Raising a 2-RDM bound without knowing the answer: 7 electrons in 6 orbitals of the radical cation of molecular silicon dioxide with its Si–O3 bond stretched to 2.00 Å

O₂Si⁺, the radical cation of molecular silicon dioxide (SMILES O=[Si]=O, with its heavy atoms numbered from the left), with its Si–O3 bond stretched from 1.51 to 2.00 Å. Bond lengths in Å: O1–Si 1.51. We keep 7 electrons in 6 localized ROHF/6-31G* orbitals of the doublet, and freeze the other 22. Filled in the mean field: 1 = σ(Si–O3), 2 = s(O3), 3 = π(O1–Si). Half filled: 4 = p(O3). Empty: 5 = π*(O1–Si), 6 = σ*(Si–O3).

H = Σ h_pq E_pq + ½ Σ (pq|rs)(E_pq E_rs − δ_qr E_ps), where E_pq = a_p†a_q + b_p†b_q, and a and b annihilate up and down electrons. Our bounds are for this finite model, defined by these rounded integrals, with h_pq = h_qp, (pq|rs) = (qp|rs) = (rs|pq) and all others zero. Repulsion integrals under 3 were replaced by their mean field. All energies are in millihartree.
h11 = −3600, h22 = −4298, h33 = −2311, h44 = −3770, h55 = −2115, h66 = −3015, h12 = −338, h16 = 571, h26 = 56, h34 = −38, h35 = −8, h45 = −149
(11|11) = 603, (11|22) = 538, (11|33) = 212, (11|44) = 560, (11|55) = 304, (11|66) = 502, (22|22) = 831, (22|33) = 155, (22|44) = 769, (22|55) = 223, (22|66) = 495, (33|33) = 637, (33|44) = 163, (33|55) = 380, (33|66) = 258, (44|44) = 812, (44|55) = 237, (44|66) = 498, (55|55) = 372, (55|66) = 311, (66|66) = 459
(12|12) = 56, (14|14) = 34, (15|15) = 21, (16|16) = 151, (24|24) = 147, (25|25) = 4, (26|26) = 64, (35|35) = 91, (36|36) = 6, (45|45) = 12, (46|46) = 22, (56|56) = 34
(11|12) = 63, (11|16) = −98, (11|26) = −49, (11|34) = 11, (11|35) = −36, (11|45) = 25, (22|12) = −13, (22|16) = −215, (22|26) = 57, (22|34) = 13, (22|35) = −22, (22|45) = 70, (33|16) = 48, (33|26) = −22, (33|34) = −20, (33|35) = 142, (33|45) = −17, (44|12) = 37, (44|16) = −204, (44|34) = 14, (44|35) = −24, (44|45) = 71, (55|12) = 7, (55|16) = 54, (55|26) = −27, (55|34) = −3, (55|35) = 6, (55|45) = −13, (66|12) = 32, (66|16) = −79, (66|26) = −27, (66|34) = 6, (66|35) = −18, (66|45) = 22
(12|16) = −23, (12|26) = −56, (13|14) = 3, (13|15) = −5, (13|24) = 3, (13|36) = 3, (13|56) = −7, (14|15) = −7, (14|24) = 32, (14|25) = 5, (14|46) = −22, (14|56) = −13, (15|24) = −6, (15|25) = −4, (15|36) = −7, (15|46) = −5, (15|56) = 25, (16|26) = −5, (16|34) = −4, (16|35) = −7, (16|45) = −34, (24|25) = 21, (24|46) = −14, (24|56) = −9, (25|56) = −6, (26|45) = 5, (34|35) = −9, (36|56) = −8

We want a good lower bound on the energy E of the lowest doublet, and will compare with a trial state only at the end. The variational 2-RDM (two-electron reduced density matrix) lower bound, or bootstrap, is a semidefinite program. Its unknowns are the one- and two-body moments (expectation values), and it minimizes ⟨H⟩ under conditions that the true state meets. The moments that it finds, the minimizer, need not be those of any state. They can be taken real, and averaged over spin rotations and the changes of orbitals' signs that leave H unchanged. For an open shell, averaging over rotations makes the program smaller but the bound weaker. We start with the sum rules ⟨N⟩ = 7, ⟨E_pq N⟩ = 7⟨E_pq⟩ and ⟨S²⟩ = ¾, and with ⟨O†O⟩ ≥ 0 for every O that removes two electrons (the P condition), adds two (Q) or moves one (G). At each step we try further conditions, going on to larger ones, up to a limit, if none gains much. We shortlist them by their results, and from that list keep the cheapest that gains at least three quarters as much as the best.

For orbital 1, say, α1 = a1†a1, β1 = b1†b1, α1′ = 1 − α1, n1 = E11, m1 = 2 − n1, q1 = n1 − 1, S1 is its spin, and z1 and s1 project on zero and single occupation. Numbers are computed in floating point unless they are called proved. Proved bounds are rounded outwards. Unproved energies and gains can be off by 1 in their last digit, as we round them so that they add up. Working uses the printed numbers, an expectation value given without working uses the unrounded moments, and a 0 may be a small number rounded.

Step 1. P, Q and G give −15866.612. We show a few of the moments, rounded, in units of 10⁻⁴.
moment | meaning | minimizer
n6 | electrons in σ*(Si–O3) | 1095
m1 | holes in σ(Si–O3) | 1003
n5 | electrons in π*(O1–Si) | 600
m1n6 | holes in σ(Si–O3) times electrons in σ*(Si–O3) | 1913
m3n5 | holes in π(O1–Si) times electrons in π*(O1–Si) | 1020
m3n6 | holes in π(O1–Si) times electrons in σ*(Si–O3) | 758
S4·S5 | spin correlation of p(O3) and π*(O1–Si) | −129
S4·S6 | spin correlation of p(O3) and σ*(Si–O3) | 58
S3·S4 | spin correlation of π(O1–Si) and p(O3) | 55
E61² | a pair from σ(Si–O3) to σ*(Si–O3) | −3748
E53² | a pair from π(O1–Si) to π*(O1–Si) | −2905
E61E54 | electrons from σ(Si–O3) to σ*(Si–O3) and from p(O3) to π*(O1–Si) | 1574

Erdahl's T1 condition is ⟨O†O + OO†⟩ ≥ 0 for any sum O of products of three annihilators. The three-body terms cancel. T2 is like T1, but for products of a creator followed by two annihilators. The negative eigenvalues of the whole T1 matrix, over spin orbitals, add up to −3180 in those units, with most weight on products of the orbitals 356 (17%), 146 (14%), 345 (9%) and 144 (6%). Those of T2 add up to −15006, led by 1†35 (5%), 1†36 (5%), 6†16 (5%) and 4†16 (4%).

To find the numbered tests, we scan thousands of simple inequalities at the minimizer, and pick a few that it breaks, favouring short ones with a large estimated gain.

(1) W = S1·S6 − 3 S4·S6 vanishes unless σ*(Si–O3) has an unpaired electron. If only orbital 1 has one too, W ≥ −¾, and if only 4 has, W ≥ −¾. If both have, W is −½ in the quartet and ½ ± ½√13 in the doublets. So, rounding down, W ≥ −(11/8) s6.
⟨(11/8) s6 + S1·S6 − 3 S4·S6⟩ = (11/8)(79) + (−50) − 3(58) ≈ −115, which is impossible.

(2) An orbital that is empty or doubly occupied acts as a spin ½ (Anderson's pseudospin), which adding a pair flips. W = ¼[(n4 − 1)(n6 − 1) − (E46² + E64²)] is a product of the pseudospins of p(O3) and σ*(Si–O3). It is ¼ or −¾ if neither is singly occupied, and otherwise 0. So W ≤ ¼(1 − s4).
⟨¼(1 − s4) − W⟩ = ⟨¼ + ¼ q4 − ¼ s4 − ¼ q4n6 + ½ E64²⟩ = 2500 + ¼(29) − ¼(9906) − ¼(147) + ½(−126) = −69, which is impossible.

T2′ extends T2 by letting each of its two squares add its own single annihilators, on any of the same orbitals, to O. Braces limit O to some orbitals. Three sets in braces give the orbitals for each of O's three factors. Doublet or quartet limits O to that spin. We can ask that a few orbitals have a positive reduced density matrix, with only the electron numbers and spins that the other orbitals can complete. Its higher moments are new unknowns, shared with any other condition on those orbitals. A triangle inequality says that the probabilities of an occupation pattern on three spin orbitals and of its opposite have a nonnegative sum.
A condition's cost is its number of Lagrange multipliers: one for an equation or inequality, and r(r + 1)/2 for each spin block with r rows, which makes 2034 for P, Q and G. Its least eigenvalue is that of its matrix at the current minimizer, in the moments' units, with a row for each distinct product of operators. Its gain is the rise in the bound when we add it and solve again. A density matrix has a row for each allowed state. Higher moments are chosen to make the least eigenvalue as large as possible, even where kept conditions share them.
To search for good orbitals for a type of condition, we estimate the gains of many choices, solve with up to three of the most promising, and list the best. Other candidates may just take the orbitals of a numbered test. In all we solve with 15 conditions, and list 9.
condition | cost | least eigenvalue | gain
(2) alone | 1 | – | 0.148
density matrix of {4,6} | 15 | −34 | 0.225
T2 on {4,6} | 39 | −39 | 0.064
T2′ on {4,6} | 81 | −69 | 0.178
density matrix of {1,4,6} | 104 | −20 | 2.032
(1) for every choice of orbitals | 120 | – | 0.065
T1 on {1,6}{4,6}{1,4,5} | 130 | −163 | 2.210
quartet T2 on {1,4,5}†{1,5,6}{3,5,6} | 171 | −66 | 1.007
all triangle inequalities | 440 | −28 | 0.086
We keep the density matrix of {1,4,6}, and the bound rises to −15864.580.

Step 2. From here on we mostly pick moments that have changed a lot, or that a test below depends on.
moment | meaning | last minimizer | minimizer
S1·S4 | spin correlation of σ(Si–O3) and p(O3) | 0 | −43
S3·S4 | spin correlation of π(O1–Si) and p(O3) | 55 | 94
S4·S6 | spin correlation of p(O3) and σ*(Si–O3) | 58 | −63
E54 | an electron from p(O3) to π*(O1–Si) | −598 | −599
E51E64 | electrons from σ(Si–O3) to π*(O1–Si) and from p(O3) to σ*(Si–O3) | −124 | 198

The negative eigenvalues of T1 add up to −2873, led by 356 (14%), 345 (10%), 135 (9%) and 146 (7%). Those of T2 add up to −12956, led by 1†35 (5%), 1†36 (5%), 5†15 (5%) and 5†56 (4%).

(3) The spin of p(O3) can couple to π(O1–Si) only while that holds one electron, and S3·S4 is −¾ in a singlet and ¼ in a triplet. So S3·S4 ≤ ¼ s3.
⟨¼ s3 − S3·S4⟩ = ¼(150) − 94 = −56.5, which is impossible.

(4) This tests the amplitude for moving two electrons from σ(Si–O3) and p(O3) to π*(O1–Si) and σ*(Si–O3) with the T1 operators u = a3a5b6, v = a1a3b5 and w = b1a3a4, writing (u,v) for ⟨u†v + vu†⟩.
(u,u) = ⟨α3α5β6 + α3′α5′β6′⟩ = ⟨α3′ − α3′α5 − α3′β6 + α5β6⟩ = 299 − 276 − 192 + 182 = 13
(v,v) = ⟨α1α3β5 + α1′α3′β5′⟩ = ⟨β5 + α1′α3′ − α1′β5 − α3′β5⟩ = 303 + 159 − 161 − 245 = 56
(w,w) = ⟨β1α3α4 + β1′α3′α4′⟩ = ⟨α4 + β1′α3′ − β1′α4 − α3′α4⟩ = 5030 + 169 − 259 − 126 = 4814
(u,v) = ⟨−a5†b6†b5a1⟩ = 53
(u,w) = ⟨a5†b6†b1a4⟩ = 535
(v,w) = ⟨−a1†b5†b1a4⟩ = 38
For O = 10u − 4v − w, (O,O) = 100(13) + 16(56) + 4814 − 80(53) − 20(535) + 8(38) = −7626, which is impossible.

We solve with 13 conditions, and list 8.
condition | cost | least eigenvalue | gain
(3) alone | 1 | – | 0.061
(4) alone | 1 | – | 0.494
(4) with any coefficients | 6 | −65 | 0.551
density matrix of {3,4} | 15 | −34 | 0.133
T2′ on {3,4} | 81 | −73 | 0.084
quartet T2 on {1,4,5,6}†{1,5,6}{3,5,6} | 300 | −63 | 1.106
T1 on {3,5}{1,2,6}{3,4,5} | 345 | −149 | 2.762
T2 on {1,3,5} | 423 | −55 | 0.419
We keep T1 on {3,5}{1,2,6}{3,4,5}, and the bound rises to −15861.818.

Step 3.
moment | meaning | last minimizer | minimizer
n5 | electrons in π*(O1–Si) | 606 | 509
z3 | π(O1–Si) empty | 224 | 185
S3·S6 | spin correlation of π(O1–Si) and σ*(Si–O3) | 28 | −17
S4·S5 | spin correlation of p(O3) and π*(O1–Si) | −103 | −51
E61² | a pair from σ(Si–O3) to σ*(Si–O3) | −3593 | −3651

The negative eigenvalues of T1 add up to −1427, led by 345 (13%), 366 (12%), 146 (9%) and 445 (9%). Those of T2 add up to −7358, led by 1†36 (7%), 6†15 (6%), 5†16 (5%) and 1†35 (5%).

(5) X = α3′ + β3′ − α5 takes integer values, so X(X − 1) ≥ 0.
⟨½X(X − 1)⟩ = ⟨α5 + α3′β3′ − α3′α5 − β3′α5⟩ = 255 + 185 − 239 − 212 = −11, which is impossible.

We solve with 14 conditions, and list 8.
condition | cost | least eigenvalue | gain
(5) alone | 1 | – | 0.059
density matrix of {3,5} | 15 | −4.0 | 0.135
T2 on {1,2} | 39 | −0.12 | 0.000
quartet T2 on {1,4,5,6}†{1,5,6}{3,5,6} | 300 | −41 | 0.400
density matrices of {1,2,6}, {1,3,5}, {1,3,6} and {3,5,6} | 416 | −10 | 2.092
T2′ on {3,5,6} | 606 | −97 | 0.464
T1 on {1,5,6}{3,4,5}{1,3,4,6} | 721 | −92 | 1.728
quartet T2 on {1,4,5,6}†{1,4,5,6}{3,4,5,6} | 820 | −60 | 1.007
We keep the density matrices of {1,2,6}, {1,3,5}, {1,3,6} and {3,5,6}, and the bound rises to −15859.726.

Step 4.
moment | meaning | last minimizer | minimizer
m3n6 | holes in π(O1–Si) times electrons in σ*(Si–O3) | 729 | 357
m3q4 | holes in π(O1–Si) times excess electrons in p(O3) | 0 | 56
n5n6 | electrons in π*(O1–Si) times electrons in σ*(Si–O3) | 657 | 279
E54 | an electron from p(O3) to π*(O1–Si) | −486 | −576
E43m3 | an electron from π(O1–Si) to p(O3), times holes in π(O1–Si) | −3 | −21

The negative eigenvalues of T1 add up to −660, led by 345 (21%), 146 (14%), 445 (11%) and 136 (9%). Those of T2 add up to −3230, led by 5†15 (6%), 5†16 (5%), 4†16 (5%) and 5†56 (5%).

(6) This tests the amplitude for moving an electron from π(O1–Si) to π*(O1–Si) with the T1 operators u = b3a4a5, v = a3b3a5 and w = a3b3a4.
(u,u) = ⟨β3α4α5 + β3′α4′α5′⟩ = ⟨β3′ − β3′α4 − β3′α5 + α4α5⟩ = 281 − 179 − 198 + 92 = −4, which is already impossible
(v,v) = ⟨α3β3α5 + α3′β3′α5′⟩ = ⟨α5 + α3′β3′ − α3′α5 − β3′α5⟩ = 252 + 178 − 224 − 198 = 8
(w,w) = ⟨α3β3α4 + α3′β3′α4′⟩ = ⟨α4 + α3′β3′ − α3′α4 − β3′α4⟩ = 5038 + 178 − 131 − 179 = 4906
(u,v) = ⟨a4†a3β3′ − a4†a3α5⟩ = −11 − 0 = −11
(u,w) = ⟨−a5†a3β3′ + a5†a3α4⟩ = −80 + (−162) = −242
(v,w) = ⟨a5†a4 − a5†a4α3′ − a5†a4β3′⟩ = −288 − (−45) − (−32) = −211
For O = 13u + 9v + w, (O,O) = 169(−4) + 81(8) + 4906 + 234(−11) + 26(−242) + 18(−211) = −7786, which is impossible.

We solve with 20 conditions, and list 12.
condition | cost | least eigenvalue | gain
T1 on {3,4,5} | 37 | −64 | 0.283
T2 on {3,4} | 39 | −2.8 | 0.000
T2′ on {3,4} | 81 | −3.0 | 0.000
(6) for every choice of orbitals | 120 | – | 0.148
quartet T2 on {3,4,5,6}†{2,5,6}{4,5,6} | 300 | −21 | 0.041
density matrices of {1,2,4}, {3,4,5} and {4,5,6} | 312 | −4.8 | 0.814
T1 on {1,5,6}{3,4,5}{1,3,4,6} | 721 | −62 | 0.581
T1 on {1,4,5}{1,3,5,6}{3,4,5,6} | 796 | −73 | 0.744
density matrix of {1,4,5,6} | 846 | −2.1 | 2.112
density matrices of {1,2,4,6} and {1,4,5,6} | 1692 | −2.1 | 3.025
all of T1 | 2695 | −79 | 1.481
T2 on {1,3,4,5,6}†{1,4,6}{4,5,6} | 2950 | −50 | 0.583
We keep the density matrices of {1,2,4,6} and {1,4,5,6}, and the bound rises to −15856.701.

Step 5.
moment | meaning | last minimizer | minimizer
m3 | holes in π(O1–Si) | 563 | 429
q4 | excess electrons in p(O3) | 76 | −3
E43n4 | an electron from π(O1–Si) to p(O3), times electrons in p(O3) | 342 | 244
E42E65 | electrons from s(O3) to p(O3) and from π*(O1–Si) to σ*(Si–O3) | −56 | −13
E61E45 | electrons from σ(Si–O3) to σ*(Si–O3) and from π*(O1–Si) to p(O3) | −296 | −151

The negative eigenvalues of T1 add up to −441, led by 345 (27%), 146 (10%), 156 (6%) and 355 (5%). Those of T2 add up to −1874, led by 4†35 (6%), 3†34 (6%), 3†25 (4%) and 6†35 (4%).

(7) This tests the amplitude for moving an electron from π(O1–Si) to p(O3) with the T1 operators u = a3b4a5, v = b3a4a5, w = a4b4a5 and x = a3b3a5.
(u,u) = ⟨α3β4α5 + α3′β4′α5′⟩ = ⟨α3′ − α3′β4 − α3′α5 + β4α5⟩ = 12
(v,v) = ⟨β3α4α5 + β3′α4′α5′⟩ = ⟨β3′ − β3′α4 − β3′α5 + α4α5⟩ = 3
(w,w) = ⟨α4β4α5 + α4′β4′α5′⟩ = ⟨1 − α4 − β4 − α5 + α4β4 + α4α5 + β4α5⟩ = 16
(x,x) = ⟨α3β3α5 + α3′β3′α5′⟩ = ⟨α5 + α3′β3′ − α3′α5 − β3′α5⟩ = 18
(u,v) = ⟨−a3†b4†b3a4⟩ = 34
(u,w) = ⟨−a4†a3 + a4†a3β4 + a4†a3α5⟩ = −16
(u,x) = ⟨−b4†b3α3′ + b4†b3α5⟩ = 3
(v,w) = ⟨b4†b3 − b4†b3α4 − b4†b3α5⟩ = 19
(v,x) = ⟨a4†a3β3′ − a4†a3α5⟩ = −6
(w,x) = ⟨a4†b4†b3a3⟩ = 7
For O = 3u − 3v + 2w − x, (O,O) = 9(12) + 9(3) + 4(16) + 18 − 18(34) + 12(−16) − 6(3) − 12(19) + 6(−6) − 4(7) = −897, which is impossible.

We solve with 14 conditions, and list 10.
condition | cost | least eigenvalue | gain
(7) with any coefficients | 10 | −39 | 0.071
(7) for every choice of orbitals | 120 | – | 0.066
density matrices of {1,3,4}, {2,3,4}, {3,4,5} and {3,4,6} | 416 | −5.9 | 0.337
T2′ on {3,4,5} | 606 | −59 | 0.138
density matrix of {1,4,5,6} | 846 | 0.02 | 0.000
all of T1 | 2695 | −66 | 0.658
T2′ on {3,4,5,6} | 2928 | −67 | 0.228
T2′ on {1,3,4,5,6}†{4,5,6}{1,3,4,5,6} | 7705 | −79 | 0.497
T2′ on {1,2,4,5,6} | 10455 | −31 | 0.855
T2 on {1,2,3,4,5}†{1,2,3,4,5,6}{1,2,3,4,5,6} | 19140 | −70 | 0.883
The last addition has cut the gain of the density matrix of {1,4,5,6} from 2.112 to 0.000. We keep T2′ on {1,2,4,5,6}, and the bound rises to −15855.846.

We stop here, as the conditions' gains have become small next to their total so far.

How much is still missing? The bound has risen by 10.766, while the sum of T2's negative eigenvalues, in units of 10⁻³, has gone from −1501 to −108. But that sum can't see what T2 itself misses, so a small one doesn't mean a small gap. To know, we need an upper bound.
A configuration lists the number of electrons in each orbital. The upper bound comes from a trial state, here the lowest doublet eigenvector, at −15854.606. Its main configurations, with their weights rounded down, are 222100 92.6%, 022102 3.3%, 220120 1.3%, 122101 0.86%, 112102 0.45%, 221110 0.39%. So the gap was 12.006 and is now 1.240, with 90% of it closed.

These five additions cost 13012. Leaving out each addition in turn would lose 0.000, 0.418, 0.153, 0.480 and 0.855. So the density matrix of {1,4,6} could now be dropped. For comparison, P, Q and G would leave 4.354 with all of T1 at a cost of 2695, or 0.440 with all of T2′ at a cost of 30201.

For the member of the multiplet with Sz = S, which S₊ annihilates, instead of the average over rotations, P, Q and G alone would cost 5772 and leave an energy gap of 5.977.

For the conditions that we kept, the Lagrange multipliers write H as a constant plus terms with nonnegative expectation values (a sum-of-squares certificate, too long to print). Rounding them and the trial state, checking in exact arithmetic and rounding the result outwards proves −15855.846 ≤ E ≤ −15854.606.
Evaluating the certificate in the trial state shows where the remaining gap is, rounded so as to add up: 0.020 in P, 0.139 in Q, 0.389 in G, 0.001 in the density matrix of {1,4,6}, 0.179 in T1 on {3,5}{1,2,6}{3,4,5}, 0.089 in the density matrices of {1,2,6}, {1,3,5}, {1,3,6} and {3,5,6}, 0.158 in the density matrices of {1,2,4,6} and {1,4,5,6} and 0.265 in T2′ on {1,2,4,5,6}.